The Ising ferromagnet in a field on a three-dimensional net with coordination 3, 4, 5 and 6, from its Lee–Yang zeros

The infinite net has sites A, B, C and D in each cell (r₁,r₂,r₃). The bonds are A–B, A–C, A–D(0,−1,0), B–B(0,0,1), B–D, C–C(0,0,1), C–D, C–D(1,0,0), D–D(0,0,1) and their translates, where a bare letter means cell 0. Relative to all spins up, each bond of unlike spins has weight u = e^(−2βJ) = 1/2, and each down spin z = e^(−2βh) = 1/3. Bound p = lim (ln Z)/N per site.

Bounds are rounded outwards (lower ones down, upper ones up), and the table's gaps come from the printed numbers.

By Lee and Yang all zeros lie at z = e^(iθ), so p is the mean of g(x) = ½ ln(4/9 + (1/3)x) over x = 2 − 2cos θ in [0, 4], and g's derivatives alternate in sign. The cluster expansion p = Σ bₖzᵏ gives cₖ = ⟨cos kθ⟩ = −k bₖ, and then ⟨x⟩ = 2 − 2c₁, ⟨x²⟩ = 6 − 8c₁ + 2c₂, and so on.

A cell has one site of coordination 3, one site of coordination 4, one site of coordination 5 and one site of coordination 6, nine bonds, no triangles and four four-rings. Expanding the density of down spins on Weitz's tree of self-avoiding walks gives, per cell of four sites:
4b₁ = u³ + u⁴ + u⁵ + u⁶, so c₁ = −15/256
4b₂ = u⁵ + (3/2)u⁶ − (1/2)u⁸ + u⁹ − (3/2)u¹⁰ − 2u¹¹ − (3/2)u¹², so c₂ ≈ −0.02594
4b₃ = 2u⁷ + u⁸ − (2/3)u⁹ + u¹⁰ − 2u¹¹ − (8/3)u¹² − 2u¹³ − 8u¹⁴ − (11/3)u¹⁵ + 6u¹⁶ + 7u¹⁷ + (10/3)u¹⁸, so c₃ ≈ −0.01267
4b₄ = u⁸ + 3u⁹ + (1/2)u¹⁰ − 3u¹¹ − (1/4)u¹² + 8u¹³ − 2u¹⁴ − 38u¹⁵ − (85/4)u¹⁶ + 15u¹⁷ + (23/2)u¹⁸ + 31u¹⁹ + (193/4)u²⁰ + 10u²¹ − 30u²² − 26u²³ − (35/4)u²⁴, so c₄ ≈ −0.008356
4b₅ = 3u¹⁰ + 5u¹¹ − 4u¹² − 4u¹³ + 21u¹⁴ + (51/5)u¹⁵ − 48u¹⁶ − 69u¹⁷ − 91u¹⁸ − 51u¹⁹ + (936/5)u²⁰ + 283u²¹ + 95u²² − 16u²³ − 89u²⁴ − (1284/5)u²⁵ − 249u²⁶ + 150u²⁸ + 99u²⁹ + (126/5)u³⁰, so c₅ ≈ −0.005143
The next cₖ are about −0.00383, −0.00296, −0.00243, −0.00198.

For k = 0, 1, …, the moments mₖ = ⟨xᵏ⟩ begin 1, 271/128, 52567/8192, 2814361/131072, then about 75.2958, 271.367. The means of (4 − x)xᵏ begin 241/128, 16809/8192, 549927/131072, then about 10.5916, 29.8163. These means, and the rules and series below, use the unrounded cₖ.

A Gauss, Radau or Lobatto rule replaces the spectrum by a few weighted nodes with the same moments up to order K, fixing none, one or both ends of x's range as nodes. The others are the roots of a polynomial that is orthogonal under the weight which vanishes at those ends. The rule integrates a Hermite interpolant of g, whose remainder has one sign, so rules with a node at 0 give lower bounds and the others upper bounds.
K = 1: Lobatto gives (241/512) g(0) + (271/512) g(4) ≈ −0.191 + 0.152, so p ≥ −0.039.
   Gauss gives g(271/128), so p ≤ 0.070.
K = 2: Radau gives 0.3015 g(0) + 0.6985 g(3.031) ≈ −0.1222 + 0.1309, so p ≥ 0.008.
   Radau gives 0.6470 g(1.090) + 0.3530 g(4) ≈ −0.069 + 0.102, so p ≤ 0.033.
K = 3: Lobatto gives 0.21983 g(0) + 0.51323 g(2.0448) + 0.26694 g(4) ≈ −0.08913 + 0.03046 + 0.07679, so p ≥ 0.0181.
   Gauss, from the roots of x² − 4.07682x + 2.21453, gives 0.47173 g(0.64536) + 0.52827 g(3.4315) ≈ −0.09816 + 0.12220, so p ≤ 0.0241.
K = 4: Radau, from the roots of x² − 5.050x + 5.164, gives 0.1722 g(0) + 0.40167 g(1.4243) + 0.4261 g(3.626) ≈ −0.06982 − 0.01692 + 0.10709, so p ≥ 0.0203.
   Radau, from the roots of x² − 3.0719x + 1.1193, gives 0.3686 g(0.4225) + 0.4177 g(2.649) + 0.2137 g(4) ≈ −0.0987 + 0.0592 + 0.0615, so p ≤ 0.0220.

Gaps are relative to the last row's midpoint, p ≈ 0.0212.
K | p ≥ | p ≤ | gap/p
5 | 0.02093 | 0.02138 | 2.1%
6 | 0.02109 | 0.02123 | 0.66%
7 | 0.021141 | 0.021178 | 0.17%
8 | 0.021154 | 0.021166 | 0.057%
9 | 0.0211582 | 0.0211616 | 0.016%
These rules and 9 exact moments took 4 s. Up to K = 1 the lower rules don't beat the trivial p ≥ 0. The cluster expansion begins with about 0.01953 + 0.001441 + 0.0001564 + 2.579×10⁻⁵ ≈ 0.02115. Over a range of z, until the bounds grow wide, K = 8 gives:
z | p ≥ | p ≤
1/10 | 0.005993 | 0.005994
1/4 | 0.015533 | 0.015535
1/3 | 0.021154 | 0.021166
1/2 | 0.03304 | 0.03345

The magnetization is M = ⟨(8/9)/(4/9 + (1/3)x)⟩. That function's derivatives have the opposite signs, so the K = 9 rules swap sides and give 0.953939 ≤ M ≤ 0.954005. Using only |cₖ| ≤ 1 beyond order 9 would leave a gap of 4.9×10⁻⁶ in p, 1.4 times the one in the row K = 9.